A one-dimensional cluster A₂BC with contact forces

The real line holds two bosons A of mass 5, one particle B of mass 2 and one particle C of mass 5. H = Σpᵢ²/2mᵢ + Σgᵢⱼδ(xᵢ − xⱼ) over six pairs (ħ = 1), where g(AA) = −4, g(AB) = −1, g(AC) = 0 and g(BC) = −1. Is A₂BC stable, and where is the bottom E of its spectrum?

Decimal bounds, including those on the margin of stability, are rounded outwards (lower ones down, upper ones up). Percentages come from the printed bounds.

A pair of reduced mass μ has the cusp exp(−κ|x|), with κ = −μg: κ(AA) = 4 × 5/2 = 10, κ(AB) = 1 × 10/7 = 10/7, κ(AC) = 0 × 5/2 = 0 and κ(BC) = 1 × 10/7 = 10/7. So A₂ is bound at −½ × 10 × 4 = −20, AB is bound at −½ × 10/7 × 1 = −5/7 and BC is bound at −½ × 10/7 × 1 = −5/7.

Hall–Post: the internal kinetic energy is the sum of the pairs' relative ones with weights (mᵢ + mⱼ)/17, and each weight divides that pair's energy. That gives E ≥ −20/(10/17) − 2 × (5/7)/(7/17) − (5/7)/(7/17) = −1921/49 ≥ −39.2041.

Barta: E is at least the least Hψ/ψ of any positive ψ. The product ψ of the six cusps cancels every δ, and decays in each gap at the rate a = Σκ of the pairs spanning it. With vᵢ = −∂ᵢ ln ψ/mᵢ, the six orderings up to reflection have
ordering | a | v | Hψ/ψ = −Σ½mv² | probability
AABC | 80/7, 20/7, 10/7 | −16/7, 12/7, 5/7, 2/7 | −640/49 − 360/49 − 25/49 − 10/49 = −1035/49 | 4/9
AACB | 80/7, 20/7, 30/7 | −16/7, 12/7, −2/7, 15/7 | −640/49 − 360/49 − 10/49 − 225/49 = −1235/49 | 4/27
ABAC | 80/7, 90/7, 10/7 | −16/7, −5/7, 16/7, 2/7 | −640/49 − 25/49 − 640/49 − 10/49 = −1315/49 | 8/81
ABCA | 80/7, 90/7, 80/7 | −16/7, −5/7, 2/7, 16/7 | −640/49 − 25/49 − 10/49 − 640/49 = −1315/49 | 1/81
ACAB | 80/7, 90/7, 30/7 | −16/7, −2/7, 12/7, 15/7 | −640/49 − 10/49 − 360/49 − 225/49 = −1235/49 | 8/243
BAAC | 30/7, 90/7, 10/7 | −15/7, −12/7, 16/7, 2/7 | −225/49 − 360/49 − 640/49 − 10/49 = −1235/49 | 64/243
The least value, in ABAC and ABCA, proves E ≥ −1315/49 ≥ −26.8368. The probabilities go as 1/Πa, and averaging gives E ≤ −165/7 ≤ −23.5714.

The v need not be a gradient. Squaring ∂ᵢ + mᵢvᵢ proves E ≥ −max Σ½mv² whenever the separation speeds of two neighbours, before and after their exchange, add up to at least −2g: 8 for AA, 2 for AB, 0 for AC and 2 for BC. The optimum rounds to this, with v reversed and negated in mirror images.
ordering | v | Σ½mv²
AABC | −2.58, 1.42, 0.95, 0.79 | 24.14475
AACB | −2.25, 1.75, −0.25, 1.91 | 24.11685
ABAC | −2.27, −0.39, 2.08, 0.34 | 24.13935
ABCA | −2.22, −0.64, 0.36, 2.1 | 24.0796
ACAB | −2.21, −0.31, 1.69, 2.11 | 24.04285
BAAC | −1.9, −1.78, 2.22, 0.32 | 24.108
In BAAC, for instance, BA has 0.12 + 1.88 = 2 with ABAC, AA has 2 × 4 = 8 and AC has −1.9 + 1.9 = 0 with BACA. Hence E ≥ −24.14475.

For an upper bound, let the rate in a gap depend freely on the two groups that it separates: a = 11.9 for A–ABC, 4 for B–A₂C, 2.3 for C–A₂B, 4.1 for A₂–BC and 13 for AB–AC.
ordering | probability, rounded to sum to 1 | v | Σ½mv² | contacts Σga
AABC | 0.3256 | −2.38, 1.56, 0.9, 0.46 | 21.58 | −47.6 − 4.1 − 2.3 = −54
AACB | 0.1872 | −2.38, 1.56, 0.02, 2 | 24.25 | −47.6 − 4 = −51.6
ABAC | 0.1027 | −2.38, −0.55, 2.14, 0.46 | 26.44 | −11.9 − 13 = −24.9
ABCA | 0.0199 | −2.38, −0.55, 0.22, 2.38 | 28.75 | −11.9 − 13 = −24.9
ACAB | 0.0591 | −2.38, −0.22, 1.8, 2 | 26.38 | −4
BAAC | 0.3055 | −2, −1.8, 2.14, 0.46 | 24.08 | −4 − 52 = −56
The unrounded entries give E ≤ −23.8741, and sums of 3, 8 and 24 such functions, with identical particles told apart and then symmetrized, give −23.9116, −23.9334 and −23.9429 (0.73 s).

Against E ≤ −23.9429, relative gaps are 64% for Hall–Post, 12% for Barta and 0.73% for the unrounded v, whose bound is −24.1187 (10 ms). Uncertified, the optimum's multipliers (and the trial state) give probability 0.339 (0.317) to BAAC, 0.237 (0.301) to AABC and 0.244 (0.198) to AACB, the trial state's three likeliest orderings, while ⟨δ⟩ is 10.10 (10.09) for AA, 2.87 (2.82) for AB, 1.35 (1.64) for AC and 2.09 (1.86) for BC.

The same bound on the fragments gives thresholds of at least −22.8849 for C + A₂B, −145/7 for A₂ + BC, at least −20.0001 for B + A₂C, at least −1.6809 for A + ABC and −5/7 for AB + AC. So A₂BC is stable, by at least 1.0580, or about 4.4% of |E|.